Rydberg blockade on a triangulated polyhedron with 16 vertices, at detuning Δ = 2

Among 16 atoms, the blockaded pairs are the path 1–2–…–16, 1–4, 1–6, 1–7, 2–4, 2–6, 3–5, 3–6, 4–7, 4–8, 5–8, 5–10, 5–11, 6–10, 7–9, 7–10, 8–11, 8–15, 9–12, 9–13, 9–15, 10–12, 11–15, 11–16, 12–14, 12–16, 13–15, 14–16. No such pair may be doubly excited. In units of half the Rabi frequency, H = −Σ σˣᵢ − Δk on the allowed configurations, where k counts excited atoms and Δ = 2. Bound the lowest energy E₀.

Bounds, including those on Hψ/ψ, ⟨k⟩ and the cliques' levels, are rounded outwards (lower ones down, upper ones up). Widths come from the printed bounds.

Keeping the blockade only inside the cliques {1,6,7}, {2,3,4}, {5,10,11}, {8,9,15}, {12,13,14}, {16} enlarges the space, which can only lower the energy. Each clique is then a superatom whose drive grows as √size, with lowest level −(2 + √(4 + 4×3))/2 = −3 and −(2 + √(4 + 4×1))/2 > −2.415, so E₀ ≥ −5×3 − 2.415 = −17.415.

Off-diagonal elements are ≤ 0, so E₀ ≥ min Hψ/ψ for any ψ > 0 (Barta). The N(k) configurations with k excitations leave at most F(k) atoms free to be excited. Take ψ = 1.09ᵏ. Then Hψ/ψ (last column) is lowest for an excited set that leaves the most free:
k | N | such a set | its free atoms | F | −k/1.09 − 2k − 1.09F ≥
0 | 1 | {} | {1…16} | 16 | −17.44
1 | 16 | {1} | {3,5,8…16} | 11 | −14.91
2 | 78 | {1,3} | {8…16} | 9 | −15.65
3 | 130 | {1,3,8} | {10,12,13,14,16} | 5 | −14.21
4 | 69 | {1,3,8,10} | {13,14,16} | 3 | −14.94
5 | 12 | {1,3,8,10,13} | {16} | 1 | −15.68
6 | 1 | {1,3,8,10,13,16} | {} | 0 | −17.51
So this ψ gives E₀ ≥ −17.51. From above, ψ = 4.5ᵏ weights the rows by N×20.25ᵏ, mostly k = 4 (9.5%), k = 5 (33.3%) and k = 6 (56.3%). The unrounded weights give ⟨k⟩ ≥ 5.4496, so E₀ ≤ −(2 + 2/4.5)⟨k⟩ ≤ −13.32.

Now let ψ be any function of k. Barta gives E₀ ≥ −15.33 if every ratio r(k) = ψ(k+1)/ψ(k) has F(k)r(k) ≤ 15.33 − 2k − k/r(k−1). Rounding each down:
  r(0) = 15.33/16 → 0.9581
  r(1) = (15.33 − 2 − 1/0.9581)/11 → 1.1169
  r(2) = (15.33 − 4 − 2/1.1169)/9 → 1.0599
  r(3) = (15.33 − 6 − 3/1.0599)/5 → 1.2999
  r(4) = (15.33 − 8 − 4/1.2999)/3 → 1.4176
  r(5) = (15.33 − 10 − 5/1.4176)/1 → 1.8029
and finally 15.33 − 12 − 6/1.8029 ≈ 0.0020 ≥ 0. This is a tridiagonal eigenproblem with squared off-diagonals (k+1)F(k) = 16, 22, 27, 20, 15, 6. Rayleigh's upper bound replaces F(k) by its mean (k+1)N(k+1)/N(k), giving 16, 2²×78/16 ≈ 19.5, 3²×130/78 ≈ 15.0, 4²×69/130 ≈ 8.49, 5²×12/69 ≈ 4.35, 6²×1/12 ≈ 3.00.

Or each excited atom brings its own factor:
atoms | neighbours | factor | true occupation ≈
1, 3, 13, 16 | 1: {2,4,6,7} | 1.39 | 0.84
2, 14 | 2: {1,3,4,6} | 0.79 | 0.003
4, 6, 12, 15 | 4: {1,2,3,5,7,8} | 0.79 | 0.0002
5, 7, 9, 11 | 5: {3,4,6,8,10,11} | 0.79 | 0.0002
8, 10 | 8: {4,5,7,9,11,15} | 1.39 | 0.85
Of the 307 configurations, none is worse than the first of these three:
  {4,6,9,11,14} excited, none free: −10 − 5/0.79 ≥ −16.330
  {1,3,8,10,13,16} excited, none free: −12 − 6/1.39 ≥ −16.317
  none excited, all free: −6×1.39 − 10×0.79 ≥ −16.240
So E₀ ≥ −16.330, against −17.51 with one factor.

Barta's and Rayleigh's bounds, each optimized separately, with parameters counted after symmetry and widths relative to the 2.5075 that driving provably gains below −12:
  ψ(k), from the two tridiagonal eigenvalues (6 parameters): [−15.3296, −13.3596], 79%
  a factor per excited atom (5 parameters): [−16.3021, −14.5061], 72%
  × a function of k (10 parameters): [−14.8989, −14.5066], 16%
  × a factor per free atom (15 parameters): [−14.5224, −14.5075], 0.59%
  × second-neighbour pair factors (26 parameters): [−14.5092, −14.5075], 0.068%
  eigenvector (all 307 configurations): [−14.5076, −14.5075]

Eigenvectors also give E₀ ≥ −13.2573 at Δ = 1.75 and −15.7959 at 2.25. By concavity in Δ, the ground state's ⟨k⟩ lies between 4(14.5075 − 13.2573) = 5.0008 and 4(15.7959 − 14.5075) = 5.1536.